Bounds on the magnetization curve of the spin-1/2 Heisenberg antiferromagnet on the stacked kagome lattice, J = (1, 1)

Spins 1/2 sit on the infinite stacked kagome lattice (identical layers directly above each other). Its 3D cell has three sites (A1 to A3), and A2(0,1,0) is A2 shifted by (0,1,0) cells. Each cell's nine bonds form two symmetry classes:
class 1, J₁ = 1: A1–A2, A1–A2(0,1,0), A1–A3, A1–A3(−1,1,0), A2–A3, A2–A3(−1,0,0) (in a layer, making sheets)
class 2, J₂ = 1: A1–A1(0,0,1), A2–A2(0,0,1), A3–A3(0,0,1) (between layers, making chains)
H = Σ J Sᵢ·Sⱼ − h Σ Sᶻᵢ counts each bond once, with ħ = 1. Bound the ground-state energy per site e at every h ≥ 0, and the field h* at which all spins become polarized.

Decimal bounds and ranges are rounded outwards (lower ends down, upper ends up). Gaps come from the rounded bounds.

Let c₁, c₂ be the mean of ⟨S·S⟩ over each class, and m that of ⟨Sᶻ⟩. Then e = 2c₁ + c₂ − hm. A piece with total spin T has Tᶻ ≤ T, so any rising line under its levels, plotted against T, is an operator inequality in Tᶻ. Averaged over the piece's symmetry copies, it holds for these means in any state. S₁, S₂, … are a piece's spins as listed, and a sum of spins shares its letter with its quantum number.

The bond A1–A2 has levels −3/4, 1/4 at T = 0, 1, so c₁ ≥ max[−3/4, 2m − 3/4].
The bond A1–A1(0,0,1) likewise gives c₂ ≥ max[−3/4, 2m − 3/4].
(a) On the triangle {A1, A2, A3}, T = S₁+S₂+S₃ gives S₁·S₂ + S₁·S₃ + S₂·S₃ = (1/2)T(T+1) − 9/8. Its lowest level for each T is −3/4, 3/4 at T = 1/2, 3/2, and Tᶻ averages to 3m. So
  3c₁ ≥ max[−3/4, (9/2)m − 3/2].
(b) On the 5-site piece {A1, A1(0,0,1), A1(0,0,−1), A2, A3}, K = S₄+S₅, L = S₂+S₃+K and T = S₁+L give 2S₁·L + S₄·S₅ = T(T+1) − L(L+1) + (1/2)K(K+1) − 3/2. Its lowest level for each T is −11/4, −11/4, 9/4 at T = 1/2, 3/2, 5/2, and Tᶻ averages to 5m. So
  5c₁ + 4c₂ ≥ max[−11/4, 25m − 41/4].

Minimizing e under these, with c₁ ≤ 1/4, c₂ ≤ 1/4 and |m| ≤ 1/2, gives a broken line:
h | optimal c₁, c₂ | optimal m | e ≥
0 to 9/8 | −1/4, −3/8 | 1/6 | −7/8 − (1/6)h
9/8 to 5 | −29/124, −49/124 | 11/62 | −107/124 − (11/62)h
above 5 | 1/4, 1/4 | 1/2 | 3/4 − (1/2)h
As e is concave in h, and its slope is at least −1/2, only the corners need proof, each by a positive combination of the inequalities:
  h = 0: e = (3/4)c₁ + (1/4)(5c₁ + 4c₂) ≥ −3/16 − 11/16 = −7/8
  h = 9/8: e = (3/8)(2c₁ − 3m) + (1/4)(5c₁ + 4c₂) ≥ −3/8 − 11/16 = −17/16
  h = 5: e = (c₂ − 2m) + (2c₁ − 3m) ≥ −3/4 − 1 = −7/4

Trial states give upper bounds. In the cone state the spins have azimuth 0° at A1, 120° at A2, 240° at A3, advancing by 0°, 0° and 180° per cell along the axes, and one polar angle θ. So e ≤ −(1/2) sin²θ + (3/4) cos²θ − (1/2)h cos θ, which is least at cos θ = (1/5)h, up to 1.
State 1 has all spins up: c₁ = 1/4, c₂ = 1/4 and m = 1/2, so e ≤ 3/4 − (1/2)h.

The pieces are added one at a time below. Gaps are relative to 0.500, the size of the trial energy at h = 0. The last column is what the inequalities allow once e is at most the trial energy, before that is rounded.
h | e ≥ from bonds | with (a) | with (b) | e ≤ | gap | m over its saturated value
0 | −2.250 | −1.250 | −0.875 | −0.500 (cone) | 75% | ≤ 0.50
1 | −2.250 | −1.250 | −1.042 | −0.550 (cone) | 98% | ≤ 0.60
2 | −2.250 | −1.250 | −1.218 | −0.700 (cone) | 104% | ≤ 0.70
3 | −2.250 | −1.417 | −1.396 | −0.950 (cone) | 89% | 0.05 to 0.80
4 | −2.250 | −1.584 | −1.573 | −1.300 (cone) | 55% | 0.21 to 0.90

Above h = 5 the lower bound equals the polarized state's energy, so h* ≤ 5. The cone is lower than that state up to h = 5. So h* = 5 exactly.